Local energies for hard-core bosons on a graph of five sites and five bonds

The bonds ⟨ij⟩ are 1–2, 2–3, 2–4, 2–5, 4–5. N bosons, at most one to a site, have H = Σ [V nᵢnⱼ − t(bᵢ†bⱼ + bⱼ†bᵢ)]. Enclose the lowest eigenvalue E₀ for
  (a) N = 3; t = 1; V = 8
  (b) N = 3; t = 1; V = −1
  (c) N = 3; t = 1; V = −2

Bounds are rounded outwards (lower ones down, upper ones up). Percentages come from the rounded numbers as printed.

(a) No off-diagonal element is positive, so by Perron–Frobenius some ground state is nonnegative and has every symmetry. Up to the site permutations (1 3) and (4 5), the amplitudes (with their weights) are ψ₁ on 11100 (1), ψ₂ on 11010 (4), ψ₃ on 10110 (2), ψ₄ on 10011 (2), ψ₅ on 01011 (1). The weight w counts the configurations that share an amplitude. H is symmetric for the squared norm Σ wψ², and ⟨H⟩ = Σ wψ(Hψ)/Σ wψ². On the amplitudes, H acts as
  (Hψ)₁ = 16ψ₁ − 2ψ₃
  (Hψ)₂ = 15ψ₂ − ψ₃ − ψ₄
  (Hψ)₃ = −ψ₁ − 2ψ₂ − ψ₃
  (Hψ)₄ = −2ψ₂ + 8ψ₄ − ψ₅
  (Hψ)₅ = −2ψ₄ + 24ψ₅
The row sums are 14, 13, −4, 5, 22, so E₀ ≥ −4 (Gershgorin).

For any positive ψ, the lowest level is a weighted average of the entry-by-entry ratios Hψ/ψ, as the overlap of ψ with that nonnegative ground state shows. So the least ratio is a lower bound (Barta), while ⟨H⟩ is an upper bound. ψ = (1, 1, 6, 1, 1) gives Hψ = (4, 8, −9, 5, 22), with ratios 4, 8, −1.5, 5, 22. The least gives E₀ ≥ −3/2 = −1.5, and ⟨H⟩ = (4 + 32 − 108 + 10 + 22)/(1 + 4 + 72 + 2 + 1) = −1/2 = −0.5.

ψ = (2, 1, 15, 1, 1) gives Hψ = (2, −1, −19, 5, 22), with ratios of about 1, −1, −1.27, 5, 22. The least gives E₀ ≥ −19/15 ≥ −1.2667, and ⟨H⟩ = (4 − 4 − 570 + 10 + 22)/(4 + 4 + 450 + 2 + 1) = −538/461 ≤ −1.1670.

ψ = (9, 5, 77, 2, 1) gives Hψ = (−10, −4, −96, 5, 20), with ratios of about −1.11, −0.8, −1.25, 2.5, 20. The least gives E₀ ≥ −96/77 ≥ −1.2468, and ⟨H⟩ = (−90 − 80 − 14784 + 20 + 20)/(81 + 100 + 11858 + 8 + 1) = −7457/6024 ≤ −1.2378.

Hence −1.2468 ≤ E₀ ≤ −1.2378, a gap of 0.73% of the trial energy's depth below the best unsymmetrized configuration (at 0). Numerically (uncertified) E₀ ≈ −1.24083, so the lower bound has 66% of the slack.

(b) Now
  (Hψ)₁ = −2ψ₁ − 2ψ₃
  (Hψ)₂ = −3ψ₂ − ψ₃ − ψ₄
  (Hψ)₃ = −ψ₁ − 2ψ₂ − ψ₃
  (Hψ)₄ = −2ψ₂ − ψ₄ − ψ₅
  (Hψ)₅ = −2ψ₄ − 3ψ₅
The row sums are −4, −5, −4, −4, −5, so E₀ ≥ −5.

ψ = (4, 6, 5, 5, 6) gives Hψ = (−18, −28, −21, −23, −28), with ratios of about −4.5, −4.67, −4.2, −4.6, −4.67. The least gives E₀ ≥ −14/3 ≥ −4.6667, and ⟨H⟩ = (−72 − 672 − 210 − 230 − 168)/(16 + 144 + 50 + 50 + 36) = −169/37 ≤ −4.5675.

ψ = (8, 14, 10, 12, 15) gives Hψ = (−36, −64, −46, −55, −69), with ratios of about −4.5, −4.57, −4.6, −4.58, −4.6. The least gives E₀ ≥ −23/5 = −4.6, and ⟨H⟩ = (−288 − 3584 − 920 − 1320 − 1035)/(64 + 784 + 200 + 288 + 225) = −1021/223 ≤ −4.5784.

ψ = (34, 60, 43, 52, 66) gives Hψ = (−154, −275, −197, −238, −302), with ratios of about −4.53, −4.58, −4.58, −4.58, −4.58. The least gives E₀ ≥ −55/12 ≥ −4.5834, and ⟨H⟩ = (−5236 − 66000 − 16942 − 24752 − 19932)/(1156 + 14400 + 3698 + 5408 + 4356) ≤ −4.5786.

Hence −4.5834 ≤ E₀ ≤ −4.5786, a gap of 0.30% of the trial energy's depth below the best unsymmetrized configuration (at −3). Numerically E₀ ≈ −4.57865, so the lower bound has 99% of the slack.

(c) Now
  (Hψ)₁ = −4ψ₁ − 2ψ₃
  (Hψ)₂ = −5ψ₂ − ψ₃ − ψ₄
  (Hψ)₃ = −ψ₁ − 2ψ₂ − ψ₃
  (Hψ)₄ = −2ψ₂ − 2ψ₄ − ψ₅
  (Hψ)₅ = −2ψ₄ − 6ψ₅
The row sums are −6, −7, −4, −5, −8, so E₀ ≥ −8.

ψ = (1, 2, 1, 2, 5) gives Hψ = (−6, −13, −6, −13, −34), with ratios −6, −6.5, −6, −6.5, −6.8. The least gives E₀ ≥ −34/5 = −6.8, and ⟨H⟩ = (−6 − 104 − 12 − 52 − 170)/(1 + 16 + 2 + 8 + 25) = −86/13 ≤ −6.6153.

ψ = (3, 6, 3, 7, 20) gives Hψ = (−18, −40, −18, −46, −134), with ratios of about −6, −6.67, −6, −6.57, −6.7. The least gives E₀ ≥ −67/10 = −6.7, and ⟨H⟩ = (−54 − 960 − 108 − 644 − 2680)/(9 + 144 + 18 + 98 + 400) = −1482/223 ≤ −6.6457.

ψ = (3, 9, 4, 11, 33) gives Hψ = (−20, −60, −25, −73, −220), with ratios of about −6.67, −6.67, −6.25, −6.64, −6.67. The least gives E₀ ≥ −20/3 ≥ −6.6667, and ⟨H⟩ = (−60 − 2160 − 200 − 1606 − 7260)/(9 + 324 + 32 + 242 + 1089) = −5643/848 ≤ −6.6544.

Hence −6.6667 ≤ E₀ ≤ −6.6544, a gap of 1.9% of the trial energy's depth below the best unsymmetrized configuration (at −6). Numerically E₀ ≈ −6.6553, so the lower bound has 93% of the slack.